Closed-form bounds for an acyclic C₁₄H₁₆ non-Kekulé diradical in the Hubbard model

The molecule is C₁₄H₁₆, with the SMILES [CH2]C(=CC=CC=C)C=C([CH2])C(=C)C=C. Its 14 carbons, numbered in that order, have one π orbital each, and the 13 bonds are 1–2–…–7, 8–9–10, 11–12, 13–14, 2–8, 9–11 and 11–13. The Hamiltonian is H = −t Σ hᵢⱼ + U Σ nᵢ↑nᵢ↓, where hᵢⱼ = Σσ (c†ᵢσ cⱼσ + h.c.) hops along a bond. Here t = 1 and U = 4, so energies are in units of t.

We bracket E₀, the lowest energy of this finite lattice model with 14 π electrons, from the bond graph and its spectrum. Working figures are rounded, while bounds come from interval arithmetic.

Bounds are rounded outwards (lower ones down, upper ones up), and working figures to the nearest. Gaps and percentages come from the printed bounds.

The graph is bipartite, with the eight atoms 1, 3, 5, 7, 8, 10, 11 and 14 on one sublattice and six on the other, so by Lieb's theorem the ground state has spin 1. Its adjacency matrix A has two zero eigenvalues, and the others are ±x, where y = x² solves y⁶ − 13y⁵ + 63y⁴ − 142y³ + 152y² − 71y + 11 = 0. So x = 2.1702, 1.8775, 1.5724, 1.1480, 0.8204 and 0.5497. Dropping the repulsion gives E₀ ≥ −2Σx ≥ −16.277.

At half filling the repulsion equals 2Σ(nᵢ − 1)². Give each atom all of its repulsion and half of each hop. Its d neighbours act as one orbital with hopping √d/2, so that star's lowest energy is 1 − √(1 + d). With five of degree 1, six of degree 2 and three of degree 3, E₀ ≥ −5×0.4143 − 6×0.7321 − 3×1.0000 = −9.4641.

Langer and Mattis's bound splits H − 14 by spin, into two copies of Tσ + Σsᵢ(nᵢσ − ½), where Tσ is one spin's hopping and sᵢ = 2nᵢ,−σ − 1 = ±1 is conserved. With s the diagonal matrix of those signs, each is at least −½tr√(A² + 1 − (As + sA)). Changing sign on one sublattice reverses only the last term, so by concavity it can be dropped:
E₀ ≥ 14 − tr√(A² + 1) ≈ 14 − 2(2.3895 + 2.1272 + 1.8634 + 1.5225 + 1.2935 + 1.1411) − 2×1 = −8.6744, and the certified bound is E₀ ≥ −8.675.

For upper bounds, let the two spins fill the negative levels of −A with opposite staggered potentials ±Δ. At Δ = 1.6, with ω = √(x² + Δ²), each eigenvalue ±x contributes −x²/ω to the hopping energy and Δ/ω to the total staggered moment.

x | eigenvalues | ω | x²/ω | Δ/ω
2.1702 | 2 | 2.6963 | 1.7468 | 0.5934
1.8775 | 2 | 2.4668 | 1.4290 | 0.6486
1.5724 | 2 | 2.2433 | 1.1021 | 0.7132
1.1480 | 2 | 1.9692 | 0.6693 | 0.8125
0.8204 | 2 | 1.7981 | 0.3743 | 0.8898
0.5497 | 2 | 1.6918 | 0.1786 | 0.9457
0.0000 | 2 | 1.6000 | 0.0000 | 1.0000

The hopping energy is −11.0002, and the moment per atom is m = 0.80046. Each atom's double occupancy is (1 − mᵢ²)/4, and uneven moments only lower the total, so this spin-density wave's repulsion is at most 14(1 − m²) ≈ 5.0297, and E₀ ≤ −5.970. A self-consistent unrestricted determinant reaches −6.039, with |n↑ − n↓| = 0.89 (1), 0.88 (7, 10, 12), 0.87 (14), 0.79 (8), 0.78 (3), 0.77 (4, 5, 13), 0.76 (6), 0.69 (11) and 0.68 (2, 9) on the atoms in brackets.

A product of singlets puts the two-electron ground state on 2–8, 4–5, 6–7, 9–10, 11–12 and 13–14 (2 − √8 = −0.8284 each), and leaves one electron on each of atoms 1 and 3. The other seven bonds average to zero, so E₀ ≤ −4.970.

With the unrestricted determinant, −8.675 ≤ E₀ ≤ −6.039, a gap of 44% of that state's binding energy from separate atoms. Redoing the closed-form constructions at other U gives:

U | E₀ ≥ | ≤ spin-density wave | ≤ product of singlets | gap to the best of these
0.5 | −14.863 | −14.570 | −10.593 | 2.0%
1 | −13.615 | −12.892 | −9.369 | 5.6%
2 | −11.552 | −9.803 | −7.416 | 18%
8 | −5.561 | −3.178 | −2.832 | 75%
16 | −3.100 | −1.615 | −1.477 | 92%